Two-mode Dicke model of 50 + 50 qubits with a direct dipole coupling

Qubits with Pauli matrices X, Y, Z form groups of N = 50 and 50, and Σₛ sums over group s. They couple to two untruncated modes through q = a + a†, q′ = b + b† and yₛ = ΣₛXᵢ/√Nₛ. In units of a's quantum,
H = a†a + 2.25b†b + 0.25Σ₁Zᵢ + Σ₂Zᵢ + 0.25qy₁ + 0.6qy₂ − 0.6q′y₁ + 0.4q′y₂ − 0.1y₁y₂.
Enclose the ground energy E over all spin sectors, and ⟨q²⟩.

Bounds are rounded outwards (lower ones down, upper ones up), and product states' energies are rounded up. Gaps come from the printed numbers.

With |A|² = A†A, a†a = |a − a†|²/4 + q²/4 − 1/2, so the commuting coordinates x = (q, q′, y₁, y₂) have the potential xᵀKx/4, with K = [1, 0, 0.5, 1.2; 0, 2.25, −1.2, 0.8; 0.5, −1.2, 0, −0.2; 1.2, 0.8, −0.2, 0]. The qubits' splittings are Δ = 0.5, 2. If each group were an oscillator (Holstein–Primakoff), the squared frequencies would be the eigenvalues of diag(1, 2.25, 0.5, 2)(K + diag(0, 0, 0.5, 2)), so z⁴ − 10.3125z³ + 24.283125z² + 0.1731875z − 1.24965 = 0 and z ≈ −0.220, 0.235, 3.62, 6.67. A negative root means that ⟨X⟩ = 0 is unstable at large N, so there is no estimate. A product state with ⟨X⟩ = 0.893, 0.528, and each mode in its best Gaussian state, gives E ≤ −67.369. Ritz's method on 19968 permutation-symmetric states about it gives E ≤ −67.527, a gain of C ≈ 0.158.

From below, subtract |A|²/4 for one operator A on each mode and each qubit, as if the ground state were a Gaussian in x.
For a: A = (a − a†) + 0.801q − 0.04q′ + 0.672y₁ + 0.519y₂. Its commutator leaves (0.801 − 1)/2 = −0.0995.
For b: A = 1.5(b − b†) − 0.06q + 1.475q′ − 0.741y₁ + 0.324y₂. Its commutator leaves (2.2125 − 2.25)/2 = −0.01875.
For a qubit of group 1: A = −icY + 1.054(X − y₁/√50) + (0.15q − 0.11q′ + 0.247y₁ − 0.042y₂)/√50. Its own X has the weight 1.054 + (0.247 − 1.054)/50 = 1.03786, so c = 0.5/1.03786 ≈ 0.48176 makes the commutator supply 0.25Z. In the sum over the group, Σ(X − y/√N)² = N − y² and its cross terms cancel, so the group costs 50(c² + 1.054²)/4 ≤ 16.788.
For a qubit of group 2: A = −icY + 1.537(X − y₂/√50) + (0.574q + 0.239q′ − 0.211y₁ + 1.408y₂)/√50. Its own X has the weight 1.537 + (1.408 − 1.537)/50 = 1.53442, so c = 2/1.53442 ≈ 1.303424, and the cost is 50(c² + 1.537²)/4 ≤ 50.767.
Let W's rows be the linear forms in x that end each A. What is left of K is
K + diag(0, 0, 1.054², 1.537²) − WᵀW = [0.002823, −0.000146, 0.001332, 0.001829; −0.000146, 0.003554, −0.002546, 0.001728; 0.001332, −0.002546, 0.004721, −0.001222; 0.001829, 0.001728, −0.001222, 0.003804].
That is positive semidefinite, with the nonzero pivots 0.0028, 0.0035, 0.0024, 0.0014, so E ≥ −0.0995 − 0.01875 − 16.788 − 50.767 = −67.67325.

With more digits, and with parts of W left out:
restriction | lower bound | gap/C | time
no x in the modes' A (adiabatic) | −68.996 | 9.3 | 10 ms
W diagonal | −69.828 | 15 | 10 ms
no q or q′ in the qubits' A | −67.894 | 2.3 | 10 ms
no y in the modes' A | −68.307 | 4.9 | 10 ms
no restriction | −67.646 | 0.75 | 10 ms

Re-optimized squares give H + 0.01q² ≥ −67.104 and H − 0.01q² ≥ −68.285. Subtracting E ≤ −67.527 and dividing shows 42.3 ≤ ⟨q²⟩ ≤ 75.8 in the ground state, where a's vacuum has 1.

With one thing changed, and C taken afresh in each row:
change | product state's ⟨X⟩ | its energy | oscillator estimate | E | gap/C
mode–qubit couplings × 0.25 | 0, 0 | −62.5000000 | −62.5259448 | [−62.5259266, −62.5259222] | 1.7e-4
× 0.5 | 0, 0 | −62.500000 | −62.601827 | [−62.601459, −62.601364] | 9.4e-4
× 0.75 | 0.519, 0.147 | −62.656 | unstable | [−62.938, −62.884] | 0.24
× 1.5 | 0.98, 0.897 | −100.618 | unstable | [−100.834, −100.668] | 3.3
× 2 | 0.994, 0.967 | −160.165 | unstable | [−160.320, −160.185] | 6.8
each N × 4 | 0.893, 0.528 | −269.478 | unstable | [−269.754, −269.634] | 0.77
each N × 20 | 0.893, 0.528 | −1347.391 | unstable | [−1347.667, −1347.547] | 0.77